Ground-state bootstrap of three planar rotors with antiferromagnetic coupling

The angles φⱼ have period 2π, and nⱼ = −i ∂/∂φⱼ has no cut-off. H = n₁² + n₂² + n₃² + V, with
  V = cos φ₁ + cos φ₂ + cos φ₃ + 3 cos(φ₁ − φ₃) + 3 cos(φ₁ − φ₂) + 3 cos(φ₂ − φ₃).
Bound the ground energy E₀ on both sides.

Bounds, including derived ones, are rounded outwards (lower ones down, upper ones up). Gaps and growth factors come from the printed numbers.

The ground state is invariant under (φ₁, φ₂, φ₃) → (−φ₁, −φ₂, −φ₃), (φ₂, φ₃) → (φ₃, φ₂) and (φ₁, φ₂) → (φ₂, φ₁). For an angle θ, write i[H, θ] = 2κm with [θ, m] = i, and V′ = i[m, V]. The stationarity of m sin tθ is the recursion 2κt⟨m cos tθ m⟩ = ⟨V′ sin tθ⟩ − ½κt³⟨cos tθ⟩. For instance, at t = 1:
  θ = φ₁: κ = 1, m = n₁, V′ = −sin φ₁ − 3 sin(φ₁ − φ₃) − 3 sin(φ₁ − φ₂)
    ⟨m cos θ m⟩ = −0.25 − 0.25⟨cos φ₁⟩ − 0.75⟨cos φ₂⟩ − 0.75⟨cos φ₃⟩ + 0.25⟨cos 2φ₁⟩ + 0.75⟨cos(2φ₁ − φ₃)⟩ + 0.75⟨cos(2φ₁ − φ₂)⟩
  θ = φ₁ − φ₃: κ = 2, m = 0.5n₁ − 0.5n₃, V′ = −0.5 sin φ₁ + 0.5 sin φ₃ − 3 sin(φ₁ − φ₃) − 1.5 sin(φ₁ − φ₂) − 1.5 sin(φ₂ − φ₃)
    ⟨m cos θ m⟩ = (−6 − ⟨cos φ₁⟩ − ⟨cos φ₃⟩ − 4⟨cos(φ₁ − φ₃)⟩ − 3⟨cos(φ₁ − φ₂)⟩ − 3⟨cos(φ₂ − φ₃)⟩ + ⟨cos(2φ₁ − φ₃)⟩ + ⟨cos(φ₁ − 2φ₃)⟩ + 6⟨cos(2φ₁ − 2φ₃)⟩ + 3⟨cos(2φ₁ − φ₂ − φ₃)⟩ + 3⟨cos(φ₁ + φ₂ − 2φ₃)⟩)/16

For a real periodic F, H is the local energy ε = (H exp F)/exp F plus a positive form in the operators ∂ⱼ − ∂ⱼF. Take
  F = −0.27 cos φ₁ − 0.27 cos φ₂ − 0.27 cos φ₃ − 0.64 cos(φ₁ − φ₃) − 0.64 cos(φ₁ − φ₂) − 0.64 cos(φ₂ − φ₃)
  ∂₁F = 0.27 sin φ₁ + 0.64 sin(φ₁ − φ₃) + 0.64 sin(φ₁ − φ₂)
  ∂₂F = 0.27 sin φ₂ − 0.64 sin(φ₁ − φ₂) + 0.64 sin(φ₂ − φ₃)
  ∂₃F = 0.27 sin φ₃ − 0.64 sin(φ₁ − φ₃) − 0.64 sin(φ₂ − φ₃)
  ε = −1.33815 + 0.3844 cos φ₁ + 0.3844 cos φ₂ + 0.3844 cos φ₃ + 0.03645 cos 2φ₁ + 1.3104 cos(φ₁ − φ₃) + 1.3104 cos(φ₁ − φ₂) + 0.03645 cos 2φ₂ + 1.3104 cos(φ₂ − φ₃) + 0.03645 cos 2φ₃ + 0.1728 cos(2φ₁ − φ₃) + 0.1728 cos(2φ₁ − φ₂) + 0.1728 cos(φ₁ − 2φ₃) + 0.1728 cos(φ₁ − 2φ₂) + 0.1728 cos(2φ₂ − φ₃) + 0.1728 cos(φ₂ − 2φ₃) + 0.4096 cos(2φ₁ − 2φ₃) + 0.4096 cos(2φ₁ − φ₂ − φ₃) + 0.4096 cos(2φ₁ − 2φ₂) + 0.4096 cos(φ₁ + φ₂ − 2φ₃) + 0.4096 cos(φ₁ − 2φ₂ + φ₃) + 0.4096 cos(2φ₂ − 2φ₃)
A sum of squares proves ε ≥ −2.77, so E₀ ≥ −2.77.

At level L, an operator O combines products of up to L of V's exponentials, and of up to L − 1 with one nⱼ. Every state has ⟨O†O⟩ ≥ 0, and the ground state is stationary and has ⟨O†[H, O]⟩ ≥ 0 too. The least and greatest ⟨H⟩ that they allow bound E₀, by exactly checked semidefinite duals. The gap is from the lower bound to the best trial energy, relative to the zero-point energy, E₀ − min V ≈ 2.25.

L | operators | lower, from ⟨O†O⟩ alone | lower | upper | gap | seconds
1 | 16 | −2.93 | −2.74 | none | 0.15 | 0.1
2 | 94 | −2.438 | −2.4175 | −1.56 | 0.0020 | 3

Trial states give E₀ ≤ −1.41 (a product state) and E₀ ≤ −2.4129 (all |nⱼ| ≤ 9). The bootstrap's upper bound can't pass about −2.11, the ground energy with n shifted by (1/3, 1/3, 1/3), whose commutators are the same. With constraints left out at level 2:

restriction | lower | distance from the best trial energy grows by
no exponential multiplies an nⱼ | −2.462 | ×11
only multiples of one term's angle | −2.440 | ×5.9
⟨O†[H, O]⟩ ≥ 0 only at level 1, stationarity kept | −2.434 | ×4.6
no product of two exponentials | −2.463 | ×11
no new operator uses φ₁ − φ₃, φ₁ − φ₂ or φ₂ − φ₃ | −2.54 | ×28

The constraints bound other means too. The last two columns are uncertified.

mean of | certified at level 2, with ⟨H⟩ ≤ the trial energy | an optimum of ⟨O†O⟩ ≥ 0 at level 1 | product state
cos(φ₁ − φ₂) | [−0.3175, −0.3095] | −0.37 | −0.020
cos φ₁ | [−0.133, −0.116] | −0.11 | −0.70
n₁² | [0.253, 0.270] | 0.23 | 0.46
n₁n₂ | [−0.1230, −0.1142] | −0.11 | 0 within 10⁻⁴

O = cos φ₂ − cos φ₃ + 0.1 cos(φ₁ − φ₃) − 0.1 cos(φ₁ − φ₂) has zero mean, ⟨O[H, O]⟩ ≤ 1.057 and ⟨O²⟩ ≥ 1.397, so E₁ − E₀ ≤ 0.757 (diagonalization gives 0.640).